A particle in a wavy disc with the harmonics 1, 2 and 3

A hard wall follows (1.5ρ cos t, ρ sin t), with ρ = 1 + 0.15 cos t − 0.1 cos 2t + 0.15 cos 3t. Bound the lowest eigenvalue λ of the continuum −∇² inside.

Bounds, including those on the sums u and v, are rounded outwards (lower ones down, upper ones up). Percentages come from the printed bounds.

The area is 1.54125π, so Faber–Krahn gives λ ≥ 3.752. In polar coordinates, these two sums solve −∇²ψ = k²ψ exactly, for k = 1.96 and 2.13:

u = J₀(1.96r) + 0.09 J₁(1.96r) cos θ + 0.32 J₂(1.96r) cos 2θ + 0.78 J₃(1.96r) cos 3θ
v = J₀(2.13r) + 0.37 J₁(2.13r) cos θ + 0.11 J₂(2.13r) cos 2θ + 0.84 J₃(2.13r) cos 3θ

Along the part of the wall that symmetry doesn't repeat, with each term rounded to four decimals and left out if that gives zero:

t | r, θ | u on the wall | v on the wall
0° | 1.800, 0.0° | −0.3838 + 0.0113 + 0.1456 + 0.3044 = 0.0775 | −0.4028 − 0.0003 + 0.0443 + 0.3533 = −0.0055
15° | 1.714, 10.1° | −0.3566 + 0.0174 + 0.1421 + 0.2473 = 0.0502 | −0.3960 + 0.0271 + 0.0451 + 0.2929 = −0.0309
30° | 1.503, 21.1° | −0.2413 + 0.0301 + 0.1151 + 0.1055 = 0.0094 | −0.3206 + 0.0900 + 0.0395 + 0.1302 = −0.0609
45° | 1.275, 33.7° | −0.0476 + 0.0373 + 0.0549 − 0.0324 = 0.0122 | −0.1491 + 0.1345 + 0.0199 − 0.0414 = −0.0361
60° | 1.117, 49.1° | 0.1163 + 0.0328 − 0.0180 − 0.1054 = 0.0257 | 0.0134 + 0.1271 − 0.0067 − 0.1374 = −0.0036
75° | 1.061, 68.1° | 0.1780 + 0.0191 − 0.0855 − 0.1009 = 0.0107 | 0.0771 + 0.0754 − 0.0323 − 0.1324 = −0.0122
90° | 1.100, 90.0° | 0.1350 − 0.1236 = 0.0114 | 0.0325 − 0.0464 = −0.0139
105° | 1.201, 111.9° | 0.0265 − 0.0178 − 0.0978 + 0.1349 = 0.0458 | −0.0770 − 0.0665 − 0.0360 + 0.1742 = −0.0053
120° | 1.289, 130.9° | −0.0613 − 0.0289 − 0.0206 + 0.1454 = 0.0346 | −0.1621 − 0.1035 − 0.0074 + 0.1856 = −0.0874
135° | 1.275, 146.3° | −0.0476 − 0.0373 + 0.0549 + 0.0324 = 0.0024 | −0.1491 − 0.1345 + 0.0199 + 0.0414 = −0.2223
150° | 1.142, 158.9° | 0.0897 − 0.0462 + 0.0955 − 0.0595 = 0.0795 | −0.0137 − 0.1772 + 0.0356 − 0.0773 = −0.2326
165° | 0.975, 169.9° | 0.2754 − 0.0515 + 0.0998 − 0.0774 = 0.2463 | 0.1798 − 0.2078 + 0.0381 − 0.1025 = −0.0924
180° | 0.900, 180.0° | 0.3609 − 0.0523 + 0.0952 − 0.0731 = 0.3307 | 0.2719 − 0.2149 + 0.0367 − 0.0974 = −0.0037

A fine grid with a bound on the second derivative proves u ≥ 0.0021 and v ≤ −0.0024 on the whole wall. As v(0) = 1, a nodal domain of v lies inside, so λ ≤ 2.13² = 4.5369. If u were negative somewhere inside, that nodal domain would have the level 1.96², and so by Faber–Krahn an area of at least 1.505π. For r ≤ 0.2, |Jₘ(x)| ≤ (x/2)ᵐ/m! gives u ≥ J₀(0.392) − 0.025 > 0. The remaining area 1.50125π is too small. So u is positive, and by Barta λ ≥ 1.96² = 3.8416. Linear programs for the coefficients, which must leave a margin for the gaps in the grid, give:

highest order | lower | upper | gap/upper | time
0 | 1.78 | 7.15 | 75% | 0.2 s
1 | 2.44 | 5.61 | 57% | 0.4 s
2 | 3.05 | 5.57 | 45% | 0.5 s
4 | 3.87 | 4.51 | 14% | 0.6 s
7 | 4.03 | 4.36 | 7.6% | 0.7 s
11 | 4.09 | 4.31 | 5.1% | 1.3 s
17 | 4.12 | 4.29 | 4.0% | 2.2 s

The best lower bound, 4.12, beats Faber–Krahn by 9.8%.